Effective mass along ∇x from the ground state's density, in a hexagonal lattice with space group P6₃cm

In the infinite continuum, H = −∇² + (∇²√ρ)/√ρ has ground state √ρ, where

ρ = 1 − 0.35 C₁ − 0.1 C₂
C₁ = [sin(2x − y) − sin(x − 2y) − sin(x + y)] sin z
C₂ = [cos x + cos y + cos(x − y)] sin 2z

The coordinates are the phases of the reciprocal basis vectors, in which ∇² = ∂x² + ∂x∂y + ∂y² + 1.5∂z². For small k along ∇x the lowest band is φ|k|². Bound φ = m/m*, which is also a mean-field condensate's superfluid fraction at this density.

Bounds and percentage ranges are rounded outwards (lower limits down, upper ones up). Percentages come from the printed numbers.

For periodic u, the state √ρ exp(iκ(x + u)) has energy κ²J, where J = ⟨ρ|∇(x + u)|²⟩ is a mean over the cell. The best u is exact to order κ², so φ = min J. Subdividing the cell proves 0.09 ≤ ρ ≤ 1.91, so φ ≥ 0.09. By Cauchy–Schwarz, any conserved current also gives a lower bound. A uniform one gives φ ≥ 1/⟨1/ρ⟩ ≥ 0.85. At fixed x, ρ averages to 1, so no u(x) improves on φ ≤ 1.

Any u has a residual r = ∇·ρ∇(x + u), and correcting it would lower J by exactly ⟨r (−∇·ρ∇)⁻¹ r⟩. Replacing ρ there by its extremes puts the minimum between J − R/0.09 and J − R/1.91, where R = ⟨r (−∇²)⁻¹ r⟩. These 30 waves are needed, with −∇²f = tf:

wave | t | mean square
f₁ = cos(2x − y) sin z − cos(x + y) sin z | 4.5 | 1/2
f₂ = sin x sin 2z | 7 | 1/4
f₃ = sin y sin 2z + sin(x − y) sin 2z | 7 | 1/2
f₄ = sin x | 1 | 1/2
f₅ = sin y + sin(x − y) | 1 | 1
f₆ = cos y cos z − cos(x − y) cos z | 2.5 | 1/2
f₇ = sin(2x − y) + sin(x + y) | 3 | 1
f₈ = sin 2x | 4 | 1/2
f₉ = sin 2y + sin(2x − 2y) | 4 | 1
f₁₀ = cos 2y cos z − cos(2x − 2y) cos z | 5.5 | 1/2
f₁₁ = cos(3x − y) cos z − cos(2x + y) cos z | 8.5 | 1/2
f₁₂ = cos(3x − 2y) cos z − cos(x + 2y) cos z | 8.5 | 1/2
f₁₃ = cos(2x − 3y) cos z − cos(x − 3y) cos z | 8.5 | 1/2
f₁₄ = sin 3x | 9 | 1/2
f₁₅ = sin 3y + sin(3x − 3y) | 9 | 1
f₁₆ = sin(2x − y) cos 2z + sin(x + y) cos 2z | 9 | 1/2
f₁₇ = sin(4x − 2y) + sin(2x + 2y) | 12 | 1
f₁₈ = cos y cos 3z − cos(x − y) cos 3z | 14.5 | 1/2
f₁₉ = sin 3x cos 2z | 15 | 1/4
f₂₀ = sin 3y cos 2z + sin(3x − 3y) cos 2z | 15 | 1/2
f₂₁ = cos 2y cos 3z − cos(2x − 2y) cos 3z | 17.5 | 1/2
f₂₂ = sin(4x − 2y) cos 2z + sin(2x + 2y) cos 2z | 18 | 1/2
f₂₃ = cos(3x − y) cos 3z − cos(2x + y) cos 3z | 20.5 | 1/2
f₂₄ = cos(3x − 2y) cos 3z − cos(x + 2y) cos 3z | 20.5 | 1/2
f₂₅ = cos(2x − 3y) cos 3z − cos(x − 3y) cos 3z | 20.5 | 1/2
f₂₆ = sin x cos 4z | 25 | 1/4
f₂₇ = sin y cos 4z + sin(x − y) cos 4z | 25 | 1/2
f₂₈ = sin(2x − y) cos 4z + sin(x + y) cos 4z | 27 | 1/2
f₂₉ = sin 2x cos 4z | 28 | 1/4
f₃₀ = sin 2y cos 4z + sin(2x − 2y) cos 4z | 28 | 1/2

∇x·∇C₁ = 1.5 f₁ and ∇x·∇C₂ = −f₂ − 0.5 f₃. So u = 0 has r = −0.525 f₁ + 0.1 f₂ + 0.05 f₃ and R = 0.525²×(1/2)/4.5 + 0.1²×(1/4)/7 + 0.05²×(1/2)/7 ≈ 0.03116, giving 0.653 ≤ φ ≤ 0.984, which gains nothing from below. Next vary u in f₁, f₂ and f₃.

−∇·(C₁∇f₁) = (3/8) f₇ − (9/4) f₁₄ − (9/8) f₁₅ − (9/8) f₁₆ + (3/2) f₁₇ + (15/4) f₁₉ + (15/8) f₂₀ − (9/4) f₂₂
−∇·(C₂∇f₁) = −(3/8) f₁₀ + (3/4) f₁₁ + (3/4) f₁₂ + (3/2) f₁₈ + (15/8) f₂₁ − (9/4) f₂₃ − (9/4) f₂₄
−∇·(C₁∇f₂) = −(5/8) f₆ − f₁₀ − (11/8) f₁₁ + (17/8) f₁₈ + (5/2) f₂₁ + (23/8) f₂₃
−∇·(C₂∇f₂) = (1/8) f₅ + (3/8) f₇ + (1/2) f₈ − (25/8) f₂₇ − (27/8) f₂₈ − (7/2) f₂₉
−∇·(C₁∇f₃) = −(5/8) f₆ − f₁₀ − (11/8) f₁₂ + (11/8) f₁₃ + (17/8) f₁₈ + (5/2) f₂₁ + (23/8) f₂₄ − (23/8) f₂₅
−∇·(C₂∇f₃) = (1/4) f₄ − (1/8) f₅ + (3/8) f₇ + (1/2) f₉ − (25/4) f₂₆ + (25/8) f₂₇ − (27/8) f₂₈ − (7/2) f₃₀

With coefficients c₁, c₂ and c₃, J = 1 + 0.525 c₁ − 0.05 c₂ − 0.05 c₃ + 2.25 c₁² + 1.75 c₂² + 3.5 c₃². Near its minimum, u = −0.12 f₁ + 0.01 f₂ + 0.01 f₃ has J ≈ 0.9689 and
r = 0.015 f₁ + 0.03 f₂ − 0.02 f₃ + 0.00025 f₄ − 0.004375 f₆ − 0.015 f₇ + 0.0005 f₈ + 0.0005 f₉ − 0.0025 f₁₀ − 0.0138125 f₁₁ − 0.0138125 f₁₂ + 0.0048125 f₁₃ + 0.0945 f₁₄ + 0.04725 f₁₅ + 0.04725 f₁₆ − 0.063 f₁₇ − 0.003125 f₁₈ − 0.1575 f₁₉ − 0.07875 f₂₀ − 0.005 f₂₁ + 0.0945 f₂₂ + 0.0370625 f₂₃ + 0.0370625 f₂₄ − 0.0100625 f₂₅ − 0.00625 f₂₆ − 0.00675 f₂₈ − 0.0035 f₂₉ − 0.0035 f₃₀.
Then R ≈ 0.00233 (its largest parts being 21% from f₁₄, 18% from f₁₉ and 14% from f₁₇), so 0.943 ≤ φ ≤ 0.968. The best u has the symmetry of ∇x·∇ρ, and all such waves up to a cutoff give:

symmetrized waves in u | J ≤ | φ ≥ | φ ≤ | width/(1 − φ) | time
18 with t ≤ 7 | 0.969 | 0.945 | 0.968 | 68% | 1 ms
44 with t ≤ 13 | 0.968 | 0.955 | 0.967 | 35% | 2 ms
104 with t ≤ 22.5 | 0.9663 | 0.9647 | 0.9662 | 4.4% | 5 ms
229 with t ≤ 39 | 0.96607 | 0.96561 | 0.96605 | 1.3% | 16 ms
324 with t ≤ 49.5 | 0.96603 | 0.96584 | 0.96602 | 0.53% | 26 ms

So 1.03517 ≤ m*/m ≤ 1.03537. The table's percentages take 1 − φ as 0.03398. Second order in ρ − 1 gives 1 − 0.03116, which is provably too high, by 8.2% to 8.8% of 1 − φ. Along ∇z, φ lies in [0.9599, 0.9600], so that direction is heavier.

Changing the modulation gives:

ρ | second order | certified φ
1 − 0.175 C₁ − 0.05 C₂ | 0.9922 | [0.9920, 0.9921]
1 − 0.1 C₂ | 0.9995 | [0.9994, 0.9995]
1 − 0.35 C₁ | 0.9694 | [0.9665, 0.9667]